Lower bounds from smaller clusters, for charges (+3, −1, −1, −2) of masses (1, 1, 1, 1) in a plane

Four point charges move in a continuous plane, with H = Σ pᵢ²/2mᵢ + Σᵢ<ⱼ qᵢqⱼ/rᵢⱼ and ħ = 1. Particles 1 to 4 have charges +3, −1, −1, −2 and masses 1, 1, 1, 1. E is the bottom of the spectrum, at zero total momentum, with identical particles symmetric in space. Labels such as 12 name groups of particles. Bound E by splitting H.

Bounds are rounded outwards (lower ones down, upper ones up). Gaps, and percentages of them, come from the printed numbers.

If H is split into pieces, E is at least the sum of their ground energies. An attraction −g/r with kinetic energy νk²/2, where the momentum k is conjugate to the separation, has the ground energy −2g²/ν. An isolated pair has ν = 1/mᵢ + 1/mⱼ:
attracting pairs | g | ν | energy alone
12, 13 | 3 | 2 | −9
14 | 6 | 2 | −36

Drop the repulsions (23, 24, 34) and divide each particle's kinetic energy equally among its attractions. Rounded down, the pairs get ν₁₂ = ν₁₃ = ν₁₄ = 4/3, so E ≥ −2[2 × 9/(4/3) + 36/(4/3)] = −81.00. Better, particle 1 gives all to 14. Then ν₁₂ = ν₁₃ = 1; ν₁₄ = 2, and E ≥ −2[2 × 9/1 + 36/2] = −72.00.

At zero total momentum p₁ can be eliminated, and any combination Σcₙpₙ with cⱼ − cᵢ = 1 (and c₁ = 0) is conjugate to the separation of i and j. A semidefinite program picks
k₁₂ = p₂ + 0.22p₃ + 0.13p₄, ν₁₂ = 1.636
k₁₃ = 0.22p₂ + p₃ + 0.13p₄, ν₁₃ = 1.636
k₁₄ = 0.38p₂ + 0.38p₃ + p₄, ν₁₄ = 1.935
To three decimals, Σνk² is 1.995p₂² + 1.995p₃² + 1.99p₄² + 1.999p₂·p₃ + 1.99p₂·p₄ + 1.99p₃·p₄, and twice the kinetic energy is 2p₂² + 2p₃² + 2p₄² + 2p₂·p₃ + 2p₂·p₄ + 2p₃·p₄. Unrounded, the latter minus the former is positive semidefinite. So E ≥ −2[2 × 9/1.636 + 36/1.935] ≥ −59.22.

A triple can also keep part of a repulsion. Each takes a positive part of the kinetic form, which fixes its three ν (rounded here, with their shares of the isolated values; the rest of each is spent in triples that lack that pair). Its energy is at least inf (hφ)/φ for its Hamiltonian h and any φ > 0 (Barta). Here log φ is a polynomial of 255 terms in compactified distances, and Bernstein expansions verify the infimum. With optimized shares:
123: potential −0.84/r₁₂ − 0.84/r₁₃ + 1/r₂₃, with ν₁₂ = 0.7469 (37%), ν₁₃ = 0.7469 (37%), ν₂₃ = 0.5928 (30%). Its pair 12 alone would have −1.889, and the triple is above −1.964.
124 (and likewise 134): potential −2.16/r₁₂ − 3/r₁₄ + 2/r₂₄, with ν₁₂ = 1.1462 (57%), ν₁₄ = 0.9995 (50%), ν₂₄ = 0.8297 (41%). Its pair 14 alone would have −18.01, and the triple is above −18.501.
So E ≥ −1.964 − 2 × 18.501 ≥ −38.97.

From above, 200 correlated Gaussians give E ≤ −38.14, in ball arithmetic. Relative to that energy:
pieces | E ≥ | gap | seconds
pairs, equal shares | −81.00 | 112% | –
pairs, tuned shares | −72.00 | 89% | –
pairs, mixed momenta | −59.22 | 55% | 0.02
triples | −38.97 | 2.2% | 57
Thus −38.97 ≤ E ≤ −38.14, from the row for triples. Triples close 96% of the gap that pairs leave.

The rest is uncertified. The triples' own trial energies add up to −38.66, so up to about 37% of their gap comes from bounding them, and the rest from the splitting. With the repulsions dropped, the best triples would give about −58.3. In the Gaussian state the repulsion is 1.13 (23) and 8.84 (24, 34), or 47% of the pairs' gap of 21.08. Each triple's mean in that state exceeds its bound. The last column is the loss, relative to |E|, of the best splitting without that triple and its copies.
triple | mean | excess, over all copies | loss without it
123 | −1.771 | 0.193 | 4.0%
124 (×2) | −18.188 | 0.626 | 41%

The relaxations' optimal ⟨1/r⟩, beside the Gaussian state's:
pairs | coupling | pairs' optimum | triples' optimum | Gaussians
12, 13 | −3 | 7.33 | 2.9 | 2.61
14 | −6 | 12.4 | 12 | 11.8
23 | +1 | dropped | 1.1 | 1.13
24, 34 | +2 | dropped | 2.3 | 2.21